Quantum free energy of scalar vibrations on the hyperkagome lattice with two types of bond at T = 1/4

The infinite hyperkagome lattice has sites A to F in each cell (r₁,r₂,r₃). With a bare letter meaning cell 0, the bonds of type 1 are the translates of A–B(1,0,0), A–C, A–D, A–F(0,0,−1), B–C, B–E, B–F(−1,0,−1), C–D and C–E; those of type 2 are the translates of D–E(0,−1,0), D–F and E–F(0,1,0). Each site has one displacement u, with mass 4 on A, B, C and 1 on D, E, F. Bonds have energy ½κ(u − u′)², with κ = 1 on type 1 and 2 on type 2. With ħ and Boltzmann's constant 1, bound W, the excess of the quantum over the classical free energy per mode.

Bounds are rounded outwards (lower ones down, upper ones up), and the gaps between them come from the printed numbers.

W is the mean of g = T ln(sinh y/y), y = 2√x, over the eigenvalues x = ω² of D, the matrix of force constants with each row divided by the mass of its site. As a sum of T ln(1 + x/ν²) over Matsubara frequencies ν, g(x) has derivatives of alternating sign. The absolute entries of D map the site weights (1, 1, 1, 4, 4, 4) to (7/2, 7/2, 7/2, 42, 42, 42), at most 21/2 times as much, so x ≤ 21/2.

Each of the three sites A, B and C has two springs of 1 to mass 4 and two springs of 1 to mass 1, so Dᵢᵢ = 1 and (D²)ᵢᵢ = 1² + 2×1/16 + 2×1/4 = 13/8.
Each of the three sites D, E and F has two springs of 2 to mass 1 and two springs of 1 to mass 4, so Dᵢᵢ = 6 and (D²)ᵢᵢ = 6² + 2×4 + 2×1/4 = 89/2.

For k = 0, 1, …, the moments mₖ = ⟨xᵏ⟩ begin 1, 7/2, 369/16, 711/4, 363107/256, 365187/32, 188446349/2048, 380079399/512. The means of (21/2 − x)xᵏ begin 7, 219/16, 2061/32, 114685/256, 1782255/512, 56959315/2048.

A Gauss, Radau or Lobatto rule replaces the spectrum by a few weighted nodes with the same moments up to order K, fixing none, one or both ends of x's range as nodes. The others are the roots of a polynomial that is orthogonal under the weight which vanishes at those ends. The rule integrates a Hermite interpolant of g, whose remainder has one sign, so rules with a node at 0 give lower bounds and the others upper bounds.
K = 1: Lobatto gives (2/3) g(0) + (1/3) g(21/2), so W ≥ 0.326.
   Gauss gives g(7/2), so W ≤ 0.433.
K = 2: Radau gives (173/369) g(0) + (196/369) g(369/56), so W ≥ 0.372.
   Radau gives (784/957) g(219/112) + (173/957) g(21/2) ≈ 0.2194 + 0.1771, so W ≤ 0.397.
K = 3: Lobatto gives 0.3896 g(0) + 0.5020 g(687/146) + 0.10837 g(21/2) ≈ 0 + 0.27329 + 0.10617, so W ≥ 0.3794.
   Gauss, from the roots of 2768x² − 24840x + 23103, gives 0.6437439 g(1.053824) + 0.356256 g(7.92016) ≈ 0.100425 + 0.285677, so W ≤ 0.3862.
K = 4: Radau, from the roots of 369648x² − 3543016x + 4573107, gives 0.1525 g(0) + 0.50997 g(1.5373) + 0.337498 g(8.04753) ≈ 0 + 0.111098 + 0.273765, so W ≥ 0.38486.
   Radau, from the roots of 1079280x² − 9233848x + 8125131, gives 0.6289 g(0.9958) + 0.3480 g(7.560) + 0.02313 g(21/2) ≈ 0.09323 + 0.26982 + 0.02266, so W ≤ 0.38571.
K = 5: Lobatto, from the roots of x² − 9.4736x + 11.848, gives 0.1421 g(0) + 0.51680 g(1.4827) + 0.33805 g(7.9909) + 0.003088 g(21/2) ≈ 0 + 0.109096 + 0.272821 + 0.003025, so W ≥ 0.38494.
   Gauss, from the roots of 22321856x³ − 236803920x² + 481233844x − 190737953, gives 0.3588 g(0.5255) + 0.30761 g(2.0155) + 0.3336 g(8.068) ≈ 0.02948 + 0.08453 + 0.27110, so W ≤ 0.38511.

Gaps are relative to the last row's midpoint, W ≈ 0.385, and K = 9 is skipped.
K | W ≥ | W ≤ | gap/W
6 | 0.385082 | 0.385102 | 0.0052%
7 | 0.3850854 | 0.3850907 | 0.0014%
8 | 0.3850873 | 0.3850892 | 0.00049%
10 | 0.385088528 | 0.385088622 | 2.4×10⁻⁵%
These rules and 16 exact moments took 0.3 s. The Wigner–Kirkwood series begins 7/12 − 41/80 + 316/315 − 363107/151200 ≈ −1.327, with growing terms from the second on. At K = 8, knowing only x ≤ 21 gives W ≤ 0.3850899, and having no ceiling W ≤ 0.3850907, which multiply the gap by 1.4 and 1.8.

Doubling the mass of every B changes the moments to 1, 41/12, 137/6, 33917/192, 270619/192, …, and K = 10 then gives 0.374075223 ≤ W′ ≤ 0.374075309. The reduced isotopic partition-function ratio r per B has ln r = 6(W − W′)/T, so 0.2643172 ≤ ln r ≤ 0.2643216, where Bigeleisen and Mayer's first-order formula gives 0.333.